Local energies for the transverse-field Ising model on two triangles that share a side

The bonds ⟨ij⟩ are 1–2, 1–3, 2–3, 2–4, 3–4. With Pauli matrices, H = Σ J ZᵢZⱼ − Σ h Xᵢ. Enclose the lowest eigenvalue E₀ for
  (a) J = −1; h = 1
  (b) J = −1; h = 4

Bounds are rounded outwards (lower ones down, upper ones up). Percentages come from the rounded numbers as printed.

(a) No off-diagonal element is positive, so by Perron–Frobenius some ground state is nonnegative and has every symmetry. Up to the site permutations (1 4) and (2 3), and flipping all spins, the amplitudes (with their weights) are ψ₁ on ↑↑↑↑ (2), ψ₂ on ↓↑↑↑ (4), ψ₃ on ↑↓↑↑ (4), ψ₄ on ↓↓↑↑ (4), ψ₅ on ↓↑↑↓ (2). The weight w counts the configurations that share an amplitude. H is symmetric for the squared norm Σ wψ², and ⟨H⟩ = Σ wψ(Hψ)/Σ wψ². On the amplitudes, H acts as
  (Hψ)₁ = −5ψ₁ − 2ψ₂ − 2ψ₃
  (Hψ)₂ = −ψ₁ − ψ₂ − 2ψ₄ − ψ₅
  (Hψ)₃ = −ψ₁ + ψ₃ − 2ψ₄ − ψ₅
  (Hψ)₄ = −2ψ₂ − 2ψ₃ + ψ₄
  (Hψ)₅ = −2ψ₂ − 2ψ₃ + 3ψ₅
The row sums are −9, −5, −3, −3, −1, so E₀ ≥ −9 (Gershgorin).

For any positive ψ, the lowest level is a weighted average of the entry-by-entry ratios Hψ/ψ, as the overlap of ψ with that nonnegative ground state shows. So the least ratio is a lower bound (Barta), while ⟨H⟩ is an upper bound. ψ = (4, 2, 1, 1, 1) gives Hψ = (−26, −9, −6, −5, −3), with ratios −6.5, −4.5, −6, −5, −3. The least gives E₀ ≥ −13/2 = −6.5, and ⟨H⟩ = (−208 − 72 − 24 − 20 − 6)/(32 + 16 + 4 + 4 + 2) = −165/29 ≤ −5.6896.

ψ = (14, 4, 3, 2, 2) gives Hψ = (−84, −24, −17, −12, −8), with ratios of about −6, −6, −5.67, −6, −4. The least gives E₀ ≥ −6, and ⟨H⟩ = (−2352 − 384 − 204 − 96 − 32)/(392 + 64 + 36 + 16 + 8) = −767/129 ≤ −5.9457.

ψ = (64, 18, 13, 9, 7) gives Hψ = (−382, −107, −76, −53, −41), with ratios of about −5.97, −5.94, −5.85, −5.89, −5.86. The least gives E₀ ≥ −191/32 ≥ −5.9688, and ⟨H⟩ = (−48896 − 7704 − 3952 − 1908 − 574)/(8192 + 1296 + 676 + 324 + 98) ≤ −5.9544.

Hence −5.9688 ≤ E₀ ≤ −5.9544, a gap of 1.5% of the trial energy's depth below the best unsymmetrized configuration (at −5). Numerically (uncertified) E₀ ≈ −5.9547, so the lower bound has 98% of the slack.

(b) Now
  (Hψ)₁ = −5ψ₁ − 8ψ₂ − 8ψ₃
  (Hψ)₂ = −4ψ₁ − ψ₂ − 8ψ₄ − 4ψ₅
  (Hψ)₃ = −4ψ₁ + ψ₃ − 8ψ₄ − 4ψ₅
  (Hψ)₄ = −8ψ₂ − 8ψ₃ + ψ₄
  (Hψ)₅ = −8ψ₂ − 8ψ₃ + 3ψ₅
The row sums are −21, −17, −15, −15, −13, so E₀ ≥ −21.

ψ = (6, 5, 4, 4, 4) gives Hψ = (−102, −77, −68, −68, −60), with ratios −17, −15.4, −17, −17, −15. The least gives E₀ ≥ −17, and ⟨H⟩ = (−1224 − 1540 − 1088 − 1088 − 480)/(72 + 100 + 64 + 64 + 32) = −1355/83 ≤ −16.3253.

ψ = (12, 9, 8, 8, 7) gives Hψ = (−196, −149, −132, −128, −115), with ratios of about −16.33, −16.56, −16.5, −16, −16.43. The least gives E₀ ≥ −149/9 ≥ −16.5556, and ⟨H⟩ = (−4704 − 5364 − 4224 − 4096 − 1610)/(288 + 324 + 256 + 256 + 98) = −9999/611 ≤ −16.3649.

ψ = (90, 68, 60, 59, 53) gives Hψ = (−1474, −1112, −984, −965, −865), with ratios of about −16.38, −16.35, −16.4, −16.36, −16.32. The least gives E₀ ≥ −82/5 = −16.4, and ⟨H⟩ = (−265320 − 302464 − 236160 − 227740 − 91690)/(16200 + 18496 + 14400 + 13924 + 5618) ≤ −16.3666.

Hence −16.4 ≤ E₀ ≤ −16.3666, a gap of 0.29% of the trial energy's depth below the best unsymmetrized configuration (at −5). Numerically E₀ ≈ −16.3667, so the lower bound has over 99% of the slack.